Relaxation rate of a facilitated spin chain with additive rates

In equilibrium the sites of an infinite chain independently hold 0 or 1, with probabilities 1/5 and 4/5. Site i is redrawn at a rate equal to the number of the sets {i + 2} and {i + 3} that hold only 1's. Bound the generator's gap Δ.

All bounds are rounded outwards (lower ones down, upper ones up). The percentage width comes from the printed bounds, as does the percentage after “at least”, which is rounded down.

Minus the generator is H = Σhᵢ, where hᵢ = g(1 − average over site i), and the rate g depends on the context, which is written with a dot for that site. A site with 111 on its right is always mobile, so that string can spread to free any site, and only constants are invariant.

On 2 free sites (in parentheses) between fixed ones, the nonzero blocks of H are
(00,01)001 (and 3 more with this spectrum): [[4,−4], [−1,1]]/5, eigenvalues 0, 1
(00,01,10,11)010 (and 1 more with this spectrum): [[8,−4,−4,0], [−1,5,0,−4], [−1,0,5,−4], [0,−1,−1,2]]/5, eigenvalues 0, 1 (×2), 2
(00,01,10,11)011 (and 1 more with this spectrum): [[12,−8,−4,0], [−2,6,0,−4], [−1,0,9,−8], [0,−1,−2,3]]/5, eigenvalues 0, 1, 2, 3
(00,01,10,11)111: [[16,−8,−8,0], [−2,10,0,−8], [−2,0,10,−8], [0,−2,−2,4]]/5, eigenvalues 0, 2 (×2), 4

On 3 free sites, the slowest blocks of H are
(000,001,100,101)001 (and 1 more with this spectrum): [[4,−4,0,0], [−1,5,0,−4], [0,0,4,−4], [0,−1,−1,2]]/5, characteristic polynomial x(x − 1)(5x² − 10x + 4), eigenvalues 0, (5 − √5)/5, 1, (5 + √5)/5
(000,001,010,011,100,101,110,111)010: [[8,−4,−4,0,0,0,0,0], [−1,9,0,−4,0,−4,0,0], [−1,0,5,−4,0,0,0,0], [0,−1,−1,6,0,0,0,−4], [0,0,0,0,8,−4,−4,0], [0,−1,0,0,−1,6,0,−4], [0,0,0,0,−1,0,5,−4], [0,0,0,−1,0,−1,−1,3]]/5, characteristic polynomial x(x − 1)²(x − 2)(5x² − 10x + 4)(5x² − 20x + 19), eigenvalues 0, (5 − √5)/5, 1 (×2), (5 + √5)/5, (10 − √5)/5, …
(000,001,010,011,100,101,110,111)011: [[12,−8,−4,0,0,0,0,0], [−2,10,0,−4,0,−4,0,0], [−1,0,9,−8,0,0,0,0], [0,−1,−2,7,0,0,0,−4], [0,0,0,0,12,−8,−4,0], [0,−1,0,0,−2,7,0,−4], [0,0,0,0,−1,0,9,−8], [0,0,0,−1,0,−1,−2,4]]/5, characteristic polynomial x(x − 1)(x − 2)(x − 3)(5x² − 15x + 8)(5x² − 25x + 28), eigenvalues 0, (15 − √65)/10, 1, (25 − √65)/10, 2, …

A short certificate, checked exactly, is M = 0.8{h₁,h₂} + 0.1{h₂,h₃} + 0.1{h₃,h₄} + 0.9{h₁,h₃} + 0.1{h₂,h₄} + {h₁,h₄} + ΣᵢΣ_P aᵢ(P) g(P) Pᵢ ≥ 0, where h = Σg(P) P, with one projector P for each context:
context | g | a₁, a₂, a₃, a₄ | g − Σa
·001 | 1 | −0.2, −0.05, 0.15, 0.66 | 0.44
·010 | 1 | 0.01, 0.01, 0.46, 0.08 | 0.44
·011 | 2 | 1.2, −0.05, 0.2, 0.21 | 0.44
·101 | 1 | 0.54, 0.02, −0.01, 0.01 | 0.44
·110 | 1 | 0.47, 0.05, 0.01, 0.03 | 0.44
·111 | 2 | 1.5, 0.05, 0, 0.01 | 0.44
The anticommutators have total weight 1 at each distance up to 3, as in H², and farther terms commute and have products ≥ 0. So the translates of M add up to at most H² − 0.44H, and Δ ≥ 0.44.

Upper bounds. A test function Σₓe^(ikx)uₓ gives Δ ≤ f/S, its Dirichlet form over its variance, per site. Below, [w] is 1 where the string w occurs and 0 elsewhere. For u = [0] at k = 0, f sums probability × rate × |change|² over one direction of each move that contributes: (1→0)001 16/625 × 1/5 × 1; (1→0)010 16/625 × 1/5 × 1; (1→0)011 64/625 × 2/5 × 1; (1→0)101 64/625 × 1/5 × 1; (1→0)110 64/625 × 1/5 × 1; (1→0)111 256/625 × 2/5 × 1. S is the Fourier sum of the covariances at all distances, and both come from unrounded values. The best few distinct bounds from each length of string, with k the best multiple of π/2 or π/3 for each u:
u | mean | covariance at distance 0, 1, … | k | S | f | Δ ≤
[0] | 1/5 | 4/25 | 0 | 4/25 | 32/125 | 8/5
[01] | 4/25 | 84/625, −16/625 | π | 116/625 | 1056/3125 | 264/145
[11] | 16/25 | 144/625, 64/625 | 0 | 272/625 | 2304/3125 | 144/85
[101] | 16/125 | 0.112, −256/15625, 64/15625 | π | 0.1526 | 0.2656 | 1.75
[110] | 16/125 | 0.112, −256/15625, −256/15625 | π/2 | 0.144 | 0.251 | 1.75
[1110] | 64/625 | 0.0919, −0.0105, −0.0105, −0.0105 | π/3 | 0.113 | 0.206 | 1.83
[11101] | 256/3125 | 0.0752, −0.00671, −0.00671, −0.00671, … | π | 0.09199 | 0.1925 | 2.10
[111010] | 256/15625 | 0.0161, −0.000268, −0.000268, −0.000268, … | π | 0.01665 | 0.04220 | 2.54
Optimizing u on 2, 3, 7, 9 sites (2, 4, 64, 256 parameters, 0.6 s) gives Δ ≤ 8/5, 1.46, 1.27, 1.27.

Lower bounds. Let εₘ be the least nonzero level of m consecutive terms with the worst fixed boundary. Terms more than 3 apart commute, so their products are ≥ 0, and ‖h‖ ≤ 2. Squaring the block and adding its translates, as Knabe did, then gives Δ ≥ (mεₘ − 3² × 2)/(m − 3), which no length below makes positive. More flexibly, a semidefinite program makes Σᵢⱼhᵢhⱼ/(m − |i − j|) − γΣhᵢ/m + Y⊗1 − 1⊗Y ≥ 0 on the block, where Y acts on the excited states of m − 1 terms, within each class of strings that they connect. Over all translates Y cancels and only distant products are missing, so H² ≥ γH and Δ ≥ γ.
m | largest matrix | εₘ ≥ | that boundary | unknowns in Y | γ | seconds
4 | 16 | 0.5527 | …001 | 166 | 0.552 | 0.09
5 | 32 | 0.4086 | …001 | 726 | 0.552 | 0.3
6 | 64 | 0.4086 | …001 | 3030 | 0.552 | 8
7 | 128 | 0.4086 | …001 | – | not run | 0.06
8 | 256 | 0.4086 | …001 | – | not run | 0.2

What mattered at m = 5. Each version of that inequality is limited by a worst block state (uncertified), whose products at distance 0, 1, … add up to about the best γ, in units of its energy. With Y = 0 it has ≈0, 50, ≈0, ≈0, 50% of its energy on successive terms, whereas Y forces equal shares.
version | % of its energy in the leading contexts | products by distance | γ
Y = 0 | ·001: 60, ·101: 40 | 1.000, ≈0, ≈0, −1.118, ≈0 | none
no products beyond distance 3 | ·010: 60, ·110: 40 | 1.000, ≈0, −0.447, ≈0 | 0.552
full | ·010: 60, ·110: 40 | 1.000, ≈0, −0.447, ≈0, ≈0 | 0.552

So 0.552 ≤ Δ ≤ 1.27, a width of 57% of the upper bound. The level ε₈ ≤ 0.4087, with ≈0, ≈0, ≈0, 24, ≈0, 52, ≈0, 24% of its energy on successive terms, lies at least 25% below Δ: the ends put it inside the bulk gap.